Lower bounds from spin-reflection positivity for a sawtooth ring of 4 triangles in the attractive Hubbard model

The eight sites have one orbital each, and the 12 bonds are 1–2–3–4, 1–4, 1–5, 1–6, 2–5, 2–7, 3–7, 3–8, 4–6 and 4–8. The Hamiltonian is H = −t Σ hᵢⱼ + U Σ nᵢ↑nᵢ↓, where hᵢⱼ = Σσ (c†ᵢσ cⱼσ + h.c.) hops along a bond. Here t = 1 and U = −8, so energies are in units of t.

E(N) is the lowest energy of this finite lattice model with N electrons. We certify E(10) and its even neighbours.

Bounds are rounded outwards (lower ones down, upper ones up), unless marked ≈. Differences and percentages come from the printed numbers, and errors marked < are rounded up.

Every multiplet of 10 electrons has a state with five of each spin. Its amplitudes form a 56×56 matrix W, indexed by the up and down occupations a and b. H acts as L(W) = TW + WT + D∘W, where T is the one-body operator for five spinless fermions, ∘ multiplies entries and D(a, b) = −8a·b. So D is minus a Gram matrix.

Replacing a Hermitian W by |W| can't raise that term and changes no other, so some lowest state has W₀ ⪰ 0 (Lieb). If W ≻ 0 and L(W) ⪰ eW, then E(10) tr(W₀W) = tr(W₀L(W)) ≥ e tr(W₀W). This matrix form of Barta's bound needs only 56×56 factorizations for 3,136 amplitudes. The one-electron levels are −3.236, −1.414 (twice), 0, 1.236, 1.414 (twice) and 2. W = 1 has L(W) = 2T − 40, so the lowest five give e ≈ 2×(−4.828) − 40 = −49.656. The best determinant found gives −42.01212 and a converged Lanczos vector −43.06935. Errors below are measured from the latter, as shares of the correlation energy between the two, 1.05723.

The matrix exp(−βT) is a number-projected BCS state, and multiplying its entries by exp(−gD), a Gutzwiller factor, keeps it positive. With tr W² = 1 and δ = 10⁻⁷ added to the diagonal, the largest e and the Rayleigh quotient bracket E(10) (a dash is below −100):

β | g = 0 | g = 0.05 | g = 0.1 | g = 0.2 | g = 0.3
0.1 | [−46.5, −41.9] | [−47.4, −41.4] | [−48.1, −41.0] | [−48.9, −40.4] | [−49.4, −40.2]
0.2 | [−44.2, −42.74] | [−45.6, −42.33] | [−46.7, −41.7] | [−48.2, −40.9] | [−49.0, −40.4]
0.3 | [−56, −42.71] | [−44.2, −42.77] | [−45.6, −42.31] | [−47.6, −41.2] | [−48.7, −40.6]
0.5 | [–, −41.6] | [−49.7, −42.81] | [−43.99, −42.84] | [−46.5, −41.7] | [−48.1, −40.8]
1 | [–, −39.1] | [−67, −41.7] | [−47.5, −42.80] | [−45.1, −42.34] | [−47.2, −41.2]
2 | [–, −37.7] | [−76, −40.6] | [−52.8, −42.30] | [−48.1, −42.47] | [−48.0, −41.4]

The best lower bound here, at β = 0.5 and g = 0.1, errs by 87%, and the best upper bound, at the same point, by 22%. Lanczos vectors grown from W = 1 needn't be positive, so δ is tuned for their lower bounds.

steps | least eigenvalue of W | δ | E(10) ≥ | error | E(10) ≤ | error
4 | 0.02 | 0.03 | −44.07 | 95% | −42.866 | 19%
8 | 0.004 | 0.03 | −43.94 | 82% | −43.043 | 2.5%
12 | 0.02 | 0.01 | −43.39 | 30% | −43.0678 | 0.15%
16 | 0.02 | 0.001 | −43.140 | 6.7% | −43.06925 | 0.0095%
24 | 0.02 | 3×10⁻⁵ | −43.0735 | 0.39% | −43.06935 | <0.0010%

After 59 Lanczos steps, W's eigenvalues begin 0.446, 0.364, 0.364, 0.268 and 0.199. With δ = 10⁻⁷ it proves −43.06937 ≤ E(10) ≤ −43.06935, in 0.03 s. Other sectors go the same way.

N | size of W | free electrons | E(N) ≥ | E(N) ≤ | E(N) − E(N − 2)
4 | 28 | −9.300 | −19.1125 | −19.1124 | –
6 | 56 | −12.128 | −27.6307 | −27.6306 | [−8.5183, −8.5181]
8 | 70 | −12.128 | −35.6110 | −35.6109 | [−7.9804, −7.9802]
10 | 56 | −9.656 | −43.0694 | −43.0693 | [−7.4585, −7.4583]
12 | 28 | −6.828 | −50.3256 | −50.3255 | [−7.2563, −7.2561]
14 | 8 | −4.000 | −57.3086 | −57.3085 | [−6.9831, −6.9829]

So at N = 10 the next pair costs 0.2020 to 0.2024 more than the last, against 0.356 for free electrons.